Casimir bounds for Fe₁₀ as a 10-site fragment of the face-centred cubic lattice

All 10 sites are Fe³⁺ (s = 5/2). H = Σ J Sᵢ·Sⱼ over 18 bonds (model values, cm⁻¹):
J = 60 on 1–2, 1–6, 2–3, 2–5, 2–6, 2–7, 3–4, 3–6, 3–7, 3–8, 4–7, 5–7, 5–10, 6–7, 6–8, 6–9, 7–10, 8–9
Bound E₀, the lowest of its 6.0×10⁷ energies, by splitting H into solvable pieces.

Bounds, including those in the coupled state's steps, are rounded outwards (lower ones down, upper ones up). Gaps, the slack and its shares come from the printed numbers.

If H is a sum of pieces, E₀ is at least the sum of their lowest eigenvalues. S(A) sums the spins on the sites A, so S(A)² = Σ s(s+1) + 2Σ Sᵢ·Sⱼ. Two such spins of sizes a and b, coupled to c (written a ⊗ b → c), have S(A)·S(B) = [c(c+1) − a(a+1) − b(b+1)]/2. Images are under (1 4)(2 3)(5 8)(6 7)(9 10).

Minimizing each bond, E₀ ≥ −18×60×(5/2)×(5/2 + 1) = −9450. That would need S₆·S(1,2,3,7,8,9) = −6×8.75 = −52.5, below its minimum −40.

A star is a site with some of its neighbours. A linear program shares the couplings among stars:
  30 S₆·S(1,2,3,7,8,9) ≥ −30×(5/2)×(15 + 1) = −1200; likewise S₇·S(2…6,10)
  30 S₂·S(1,3,5,6,7) ≥ −30×(5/2)×(25/2 + 1) = −1012.5; likewise S₃·S(2,4,6,7,8)
  30 S₅·S(2,7,10) ≥ −30×(5/2)×(15/2 + 1) = −637.5; likewise S₈·S(3,6,9)
  30 S₁·S(2,6) ≥ −30×(5/2)×(5 + 1) = −450; likewise S₄·S(3,7)
  30 S₉·S(6,8) ≥ −30×(5/2)×(5 + 1) = −450; likewise S₁₀·S(5,7)
Pairs in several pieces get their full J: 2×30 = 60 on 1–2, 1–6, 2–3, 2–5, 2–6, 2–7, 5–7, 5–10, 6–7, 6–9 (and pairs equivalent by symmetry). So E₀ ≥ −2×1200 − 2×1012.5 − 2×637.5 − 2×450 − 2×450 = −7500. No weights do better: ⟨Sᵢ·Sⱼ⟩ = −8.75 on 1–2, 3–4, 5–10, 6–7, 8–9; −6.25 on 1–6, 2–3, 2–5, 2–6, 2–7, 3–6, 3–7, 3–8, 4–7, 5–7, 6–8, 6–9, 7–10 obeys all such inequalities at this energy. But it makes S(2,3,6,7)² = 35 + 2×(−5×6.25 − 8.75) = −45, below its minimum 0.

Adding triangles and tetrahedra:
  10 S₂·S(1,3,5) ≥ −10×(5/2)×(15/2 + 1) = −212.5; likewise S₃·S(2,4,8)
  20 S(2,3,6,7)² ≥ 0
  10 S₆·S(1,7,9) ≥ −10×(5/2)×(15/2 + 1) = −212.5; likewise S₇·S(4,6,10)
  20 S₁·S(2,6) ≥ −20×(5/2)×(5 + 1) = −300; likewise S₄·S(3,7)
  10 S(1,2,6)² ≥ 10×(1/2)×(3/2) = 7.5; likewise S(3,4,7)²
  10 S₂·S(1,5) ≥ −10×(5/2)×(5 + 1) = −150; likewise S₃·S(4,8)
  10 S(2,5,7)² ≥ 10×(1/2)×(3/2) = 7.5; likewise S(3,6,8)²
  20 S₅·S(2,10) ≥ −20×(5/2)×(5 + 1) = −300; likewise S₈·S(3,9)
  20 S(5,7,10)² ≥ 20×(1/2)×(3/2) = 15; likewise S(6,8,9)²
  10 S₆·S(1,9) ≥ −10×(5/2)×(5 + 1) = −150; likewise S₇·S(4,10)
Pairs in several pieces get their full J: 2×20 + 2×10 = 60 on 1–2, 1–6, 2–5; 40 + 2×10 = 60 on 2–3, 6–7, 6–9; 40 + 20 = 60 on 2–6, 2–7, 5–7, 5–10 (and pairs equivalent by symmetry). Subtract the squares' s(s+1) terms, 320×8.75 = 2800. So E₀ ≥ −2×212.5 − 2×212.5 − 2×300 + 2×7.5 − 2×150 + 2×7.5 − 2×300 + 2×15 − 2×150 − 2800 = −5390. Bicliques such as S(2,6)·S(1,3,7) gain nothing.

Any state's mean energy bounds E₀ from above. A collinear state with 2, 4, 6, 8, 10 down frustrates 2–6, 3–7, 5–7, 6–8 and gives −14×375 + 4×375 = −3750. In a coupled state Sᵢ acts as gᵢS(A) (projection theorem), with g = 1 at first. Joining A to B adds the energy K times the product S(A)·S(B), where K = Σ J gᵢgⱼ over the bonds between them:
  Align S(1,7) to 5: g = 1/2.
  Align S(2,10) to 5: g = 1/2.
  Align S(3,9) to 5: g = 1/2.
  Align S(4,6) to 5: g = 1/2.
  S(2,10) with S₅, 5 ⊗ 5/2 → 5/2: product (8.75 − 30 − 8.75)/2 = −15, K = 2×60×(1/2) = 60, energy −900; g scales by (30 − 15)/8.75 = 12/7 and −5/7.
  S(3,9) with S₈, 5 ⊗ 5/2 → 5/2: product (8.75 − 30 − 8.75)/2 = −15, K = 2×60×(1/2) = 60, energy −900; g scales by (30 − 15)/8.75 = 12/7 and −5/7.
  S(1,7) with S(3,8,9), 5 ⊗ 5/2 → 15/2: product (63.75 − 30 − 8.75)/2 = 12.5, K = 60×(1/2)×(6/7) = 180/7, energy 2250/7; g scales by (30 + 12.5)/63.75 = 2/3 and 1/3.
  S(2,5,10) with S(4,6), 5/2 ⊗ 5 → 15/2: product (63.75 − 8.75 − 30)/2 = 12.5, K = 60×(1/2)×(6/7) = 180/7, energy 2250/7; g scales by (8.75 + 12.5)/63.75 = 1/3 and 2/3.
  S(1,3,7,8,9) with S(2,4,5,6,10), 15/2 ⊗ 15/2 → 0: product (0 − 63.75 − 63.75)/2 = −63.75, K = 6×60×(2/7)×(1/3) + 3×60×(1/3)×(1/3) + 60×(2/7)×(2/7) + 2×60×(−5/21)×(1/3) = 7300/147, energy < −3165.8.
So E₀ ≤ −2×900 + 2×2250/7 − 3165.8 < −4322.9, with S = 0.

method | certified E₀ | relative gap to −4423.3
18 bonds | ≥ −9450.0 | 114%
+ 178 stars | ≥ −7500.0 | 70%
+ 11 triangles and tetrahedra | ≥ −5390.0 | 22%
+ 17 bicliques | ≥ −5390.0 | 22%
+ mixtures of S(A)², S(B)², S(A)·S(B) (0.8 s) | ≥ −4588.9 | 3.7%
SDP, ⟨O†O⟩ ≥ 0 for O linear in the spins (25 moments, <0.1 s) | ≥ −5304.9 | 20%
SDP, O quadratic (560 moments, 0.5 s) | ≥ −4452.3 | 0.66%
collinear | ≤ −3750.0 | 15%
coupled | ≤ −4322.9 | 2.3%
matrix-product state (80 multiplets kept, S = 0, 2 s) | ≤ −4423.3 | 0

Uncertified ⟨Sᵢ·Sⱼ⟩, averaged over images, in the matrix-product state (coupled state in brackets): −6.64 (−6.07) on 1–2, −6.86 (−7.08) on 1–6, −6.26 (−5.20) on 2–3, −6.94 (−7.50) on 2–5, 4.78 (5.36) on 2–6, −5.35 (−6.07) on 2–7, 4.02 (5.06) on 5–7, −7.18 (−7.50) on 5–10, −6.83 (−7.08) on 6–7, −6.15 (−6.07) on 6–9. The last split's slack, −4423.3 + 5390 = 966.7, divides among its pieces by how far their means in that state (from unrounded correlations) exceed their minima:
piece | mean | minimum | share with images
20 S(5,7,10)² | 153 | 15 | 29%
10 S(2,5,7)² | 97 | 7.5 | 19%
10 S(1,2,6)² | 88 | 7.5 | 17%
20 S(2,3,6,7)² | 131 | 0 | 14%
20 S₁·S(2,6) | −270 | −300 | 6%
10 S₆·S(1,9) | −130 | −150 | 4%
20 S₅·S(2,10) | −282 | −300 | 4%
10 S₂·S(1,3,5) | −198 | −212.5 | 3%
10 S₆·S(1,7,9) | −198 | −212.5 | 3%
10 S₂·S(1,5) | −136 | −150 | 3%
Rounding makes the shares total 102%.